The third ²P° level of Ar¹⁵⁺, by projecting the repulsion

Ar¹⁵⁺ has three electrons around a clamped point nucleus of charge Z = 18. In the continuum, H = Σᵢ(pᵢ²/2 − 18/rᵢ) + Σᵢ<ⱼ 1/rᵢⱼ hartree. The sector ²P° has spin 1/2, L = 1 and odd parity, with multiplets at E₁ ≤ E₂ ≤ …. Enclose E₃.

Bounds and ranges are rounded outwards (lower ends down, upper ends up), with the blocks' levels rounded down. The shares kept and each step's gap come from the printed numbers.

Without repulsion the orbitals lie at −162/n², and ²P° begins with 1s²2p at −364.5; 1s²3p at −342; 1s²4p at −334.125; 1s²5p at −330.48. So E₃ ≥ −334.125. As Z → ∞ the third level becomes 1s²4p. The hydrogenic Slater integrals of 1s²4p, in units of Z, are F⁰ = 5/8 for 1s²; F⁰ = 120149/1953125, G¹ = 270144/48828125 for 1s4p.

For a projector P on pair functions, Cauchy–Schwarz gives 1/r₁₂ ≥ P(P r₁₂ P)⁻¹P (Bazley). With a single function this replaces ⟨1/r₁₂⟩ by 1/⟨r₁₂⟩. At Z = 18 the three pairs of 1s²4p ²P° are:
pair | number | ⟨1/r₁₂⟩ | ⟨r₁₂⟩ | share kept
1s² ¹S | 1 | F⁰ = 11.25 | 0.1215 | 73%
1s4p ³P° | 3/2 | F⁰ − G¹/3 = 1.074 | 1.282 | 73%
1s4p ¹P° | 1/2 | F⁰ + G¹/3 = 1.140 | 1.281 | 68%
Summed over pairs, that keeps 9.79 of a repulsion of 13.4.

Let P cover all pairs from 1s, 2p–4p, so that an electron outside this set feels no repulsion. Lower all omitted orbitals of each l to the first of them, written for instance ≥5p (Fox). This comparison Hamiltonian splits into blocks. The inner block, with all three in the set, has 30 states, starting at −349.117, −330.554 and −324.131. The others have infinitely degenerate levels. Here are the lowest few, one for each symmetry of the core, which is named by its largest component:
1s² ¹S + ≥5p: −315.720 − 162/25 ≥ −322.200
1s2p ³P° + ≥2s: −198.989 − 162/4 ≥ −239.489
No such block undercuts −324.131, so E₃ ≥ −324.131.

Next we add hydrogenic shells or compact orbitals r^(l+j) exp(−36r), j = 0, 1, …, whose one-electron levels are also replaced by lower bounds. Compact (1,1) means one s and one p in all. At each step E₃ lies above the lesser of the two block columns, and below full CI in the same orbitals, all verified in interval arithmetic. Gaps are relative to 13.186, the best CI energy's rise above −334.125, and times leave out the integrals and the other moves.
step | added | states | inner block's third level | lowest other block | CI | gap | seconds | other moves tried, and their gaps
1 | 1s, 2p–4p | 30 | −324.131 | ¹S + ≥5p at −322.200 | −320.424 | 28% | 0.04 | –
2 | compact (1,1) | 80 | −322.100 | ¹S + ≥5p at −320.190 | −320.498 | 12% | 0.02 | 5p: 26%
3 | compact (2,2,1) | 215 | −321.647 | ¹S + ≥5p at −319.773 | −320.586 | 8.0% | 0.07 | 5p: 9.6%
4 | 5p | 324 | −321.552 | ¹S + ≥6p at −317.793 | −320.825 | 5.5% | 0.1 | compact (3,3,2,1): 6.5%; 3d: 8.0%
5 | compact (3,3,2,1) | 750 | −321.390 | ¹S + ≥6p at −317.674 | −320.859 | 4.0% | 0.09 | 6p: 5.0%; 3d: 5.5%
6 | compact (5,4,3,2) | 1662 | −321.296 | ¹S + ≥6p at −317.616 | −320.879 | 3.2% | 0.1 | 6p: 3.6%; 3d: 4.0%
7 | compact (7,6,5,4,3) | 5984 | −321.180 | ¹S + ≥6p at −317.551 | −320.906 | 2.1% | 0.5 | 6p: 2.7%; 3d: 3.2%
8 | 6p | 6723 | −321.159 | ¹S + ≥7p at −316.358 | −320.928 | 1.8% | 0.6 | 3d: 2.1%
9 | 7p | 7536 | −321.150 | ¹S + ≥8p at −315.583 | −320.935 | 1.6% | 0.7 | 3d: 1.7%
10 | 8p | 8429 | −321.145 | ¹S + ≥9p at −315.051 | −320.939 | 1.6% | 0.8 | 3d: 1.6%
Thus −321.145 ≤ E₃ ≤ −320.939, from step 10.

These diagnostics are uncertified, and use unrounded values. The last CI state's repulsion of 12.9 comes mainly from the pair symmetries below. The fourth column is the share that the projection misses in each step's own CI state. The last is how far the third inner level, whichever state that then is, falls if this symmetry's repulsion is dropped.
symmetry | pairs | repulsion | missed at steps 1–10 | fall
¹S | 1.00 | 10.9 | 26%, 6.5%, 3.3%, 3.3%, 2.4%, 1.9%, 1.3%, 1.3%, 1.3%, 1.3% | 10.9
³P° | 1.50 | 1.47 | 28%, 20%, 12%, 5.6%, 3.1%, 1.9%, 0.84%, 0.62%, 0.54%, 0.50% | 1.48
¹P° | 0.50 | 0.519 | 34%, 22%, 12%, 6.4%, 3.6%, 2.3%, 1.1%, 0.89%, 0.81%, 0.77% | 0.506
In all 0.16 is missed, 93% of it in ¹S pairs, against a last gap of 0.206. Traces aside, the CI state (in brackets, the inner block's) has 2.000 (2.000) s and 1.000 (1.000) p electrons, and in unscreened orbitals it includes 91.3% (92.1%) 1s²4p, 5.5% (4.5%) 1s²5p, 1.9% (1.7%) 1s²3p and 0.60% (0.45%) 1s²6p.

The ²P° continuum starts at the lowest ¹S level of Ar¹⁶⁺, which a separate calculation puts in [−312.91, −312.90]. So E₃ is bound by 8.02 to 8.25 hartree (218.2 to 224.5 eV). Step 10's other eigenvalues put E₁ in [−345.519, −345.344] and E₂ in [−327.440, −327.244]. With the inner block's next level in place of its third, the lower bound on E₄ first clears −320.939 at step 2, with −320.190, and reaches −318.244 at step 10, which proves E₄ − E₃ ≥ 2.695.

Beyond first order, Δ = E₃ + (33/32)Z² − 0.74619Z lies in [−0.452, −0.245]. Projection and CI at other charges give:
Si¹¹⁺, Z = 14 (1s, 2p–8p + 25 compact): E₃ in [−192.085, −191.928], Δ in [−0.407, −0.249]
Fe²³⁺, Z = 26 (1s, 2p–8p + 25 compact): E₃ in [−678.260, −677.965], Δ in [−0.536, −0.240]